Is there a gap in a chain of 4 species with biased exchange?

Each site of an infinite chain has the states |0⟩, |1⟩, |2⟩, |3⟩, and H = Σhᵢ, where hᵢ acts on 2 consecutive sites as P₁ + P₂ + P₃ + P₄ + P₅ + P₆, with orthogonal projectors on
P₁: 2|01⟩ − 3|10⟩
P₂: |02⟩ − 4|20⟩
P₃: 2|03⟩ − 3|30⟩
P₄: 2|12⟩ − 3|21⟩
P₅: |13⟩ − 4|31⟩
P₆: |23⟩ − 2|32⟩
Bound Δ, the infimum of the positive spectrum over all finite defects and domain walls between zero-energy states.

All bounds are rounded outwards (lower ones down, upper ones up). The factor after “at least” comes from the printed bounds, and is rounded down.

The moves conserve the counts N(1), N(2) and N(3). Up to period 3, the repeating patterns on which no term acts are 0, 1, 2 and 3.

Upper bounds. H maps a finite defect in such patterns only to other shapes and positions of it, and any positive level among these is at least Δ (z is the Bloch phase per step, tried at ±1). A search of hundreds of defects for low levels gave these examples:
- …000 2 000… only hops, in steps of 1. On it 17H = 17 − 4z − 4z⁻¹. At z = 1 this is 9/17.
- …222 3 222… only hops, in steps of 1. On it 5H = 5 − 2z − 2z⁻¹. At z = 1 this is 1/5.
- …000 1 000… only hops, in steps of 1. On it 13H = 13 − 6z − 6z⁻¹. At z = 1 this is 1/13.

On 3 sites, h₁+h₂ splits the strings on which it acts into connected classes. Those with the lowest nonzero levels are:
001 010 100 (and 5 more with this spectrum): [[4,−6,0], [−6,13,−6], [0,−6,9]]/13, eigenvalues 0, 7/13, 19/13
012 021 102 120 201 210: [[136,−102,−102,0,0,0], [−102,166,0,0,−52,0], [−102,0,166,−52,0,0], [0,0,−52,276,0,−102], [0,−52,0,0,276,−102], [0,0,0,−102,−102,306]]/221, characteristic polynomial x(x − 2)(2873x² − 5746x + 2536)², eigenvalues 0, 0.658 (×2), 1.34 (×2), 2
013 031 103 130 301 310: [[81,−52,−102,0,0,0], [−52,276,0,0,−102,0], [−102,0,221,−102,0,0], [0,0,−102,166,0,−52], [0,−102,0,0,221,−102], [0,0,0,−52,−102,361]]/221, eigenvalues 0, 7/13 (×2), 19/13 (×2), 2
023 032 203 230 302 320: [[286,−442,−260,0,0,0], [−442,1224,0,0,−510,0], [−260,0,1380,−510,0,0], [0,0,−510,986,0,−442], [0,−510,0,0,830,−260], [0,0,0,−442,−260,1924]]/1105, characteristic polynomial x(x − 2)(221x² − 442x + 168)², eigenvalues 0, 0.510 (×2), 1.49 (×2), 2
223 232 322 (and 1 more with this spectrum): [[1,−2,0], [−2,5,−2], [0,−2,4]]/5, eigenvalues 0, 3/5, 7/5

Lower bounds. Let εₘ be the least nonzero level of m consecutive terms with open ends. Terms more than 1 apart commute, so their products are ≥ 0, and ‖h‖ ≤ 1. Squaring the block and adding its translates, as Knabe did, then gives Δ ≥ (mεₘ − 1)/(m − 1). Gosset and Mozgunov's weights j(m + 1 − j) on the terms give (35/32)(ε₅ − 1/7) at m = 5. A semidefinite program also finds a γ for which H² − γH splits into positive m-term pieces and positive distant products, so Δ ≥ γ.
m | largest matrix | εₘ ≥ | in the class of | Knabe | Gosset–Mozgunov | unknowns in the program | γ | seconds
2 | 6 | 0.5102 | 023 | 0.0204 | 0.0204 | 6 | 0.0769230 | 0.07
3 | 24 | 0.3232 | 0233 | none | 0.0322 | – | not run | 0.02
4 | 60 | 0.2352 | 02333 | none | 0.0419 | – | not run | 0.07
5 | 180 | 0.1874 | 023333 | none | 0.0487 | – | not run | 0.3

A short certificate, checked exactly, is M = {h₁,h₂} + ΣᵢΣ_P aᵢ(P) Pᵢ ≥ 0, where h = ΣP:
projector | a₁, a₂ | 1 − Σa
P₁, P₃, P₄ | 6/13, 6/13 | 1/13
P₂ | 2/3, 10/39 | 1/13
P₅, P₆ | 1/3, 23/39 | 1/13
The anticommutators have total weight 1 at distance 1, as in H², and farther terms commute and have products ≥ 0. So the translates of M add up to at most H² − (1/13)H, and Δ ≥ 1/13. On each class of connected states on which a term acts, M is
001 010 100 (and 5 more with this spectrum): [[24,−60,36], [−60,150,−90], [36,−90,54]]/169, eigenvalues 0 (×2), 228/169
002 020 200 (and 1 more with this spectrum): [[170,−836,624], [−836,4410,−4264], [624,−4264,7072]]/11271, eigenvalues 0, 0.119, 0.914
012 021 102 120 201 210: [[4080,−3294,−3294,936,936,0], [−3294,3794,1836,0,−3380,936], [−3294,1836,3586,−2548,0,936], [936,0,−2548,8296,1836,−8334], [936,−3380,0,1836,11624,−8334], [0,936,936,−8334,−8334,13770]]/8619, eigenvalues 0, 0.0471, 0.0897, 1.05, 1.12, …
013 031 103 130 301 310: [[1835,−2444,−3294,1836,936,0], [−2444,11000,936,0,−6804,1836], [−3294,936,7650,−4824,0,936], [1836,0,−4824,3625,936,−3484], [936,−6804,0,936,7650,−8334], [0,1836,936,−3484,−8334,16690]]/8619, eigenvalues 0 (×2), 0.0130, 228/169, 1.39, 2.87
023 032 203 230 302 320: eigenvalues 0, 0.0107, 0.0126, 1.49, 1.51, …
113 131 311 (and 1 more with this spectrum): [[391,−1720,624], [−1720,7725,−3380], [624,−3380,3536]]/11271, eigenvalues 0, 0.151, 0.883
123 132 213 231 312 321: eigenvalues 0, 0.0939, 0.148, 1.00, 1.07, …
223 232 322 (and 1 more with this spectrum): [[115,−308,156], [−308,837,−442], [156,−442,260]]/975, characteristic polynomial x(24375x² − 30300x + 749), eigenvalues 0, 0.0252, 1.22

The certificate meets the last defect's level, so Δ = 1/13 exactly. The level ε₅ exceeds Δ by a factor of at least 2.4.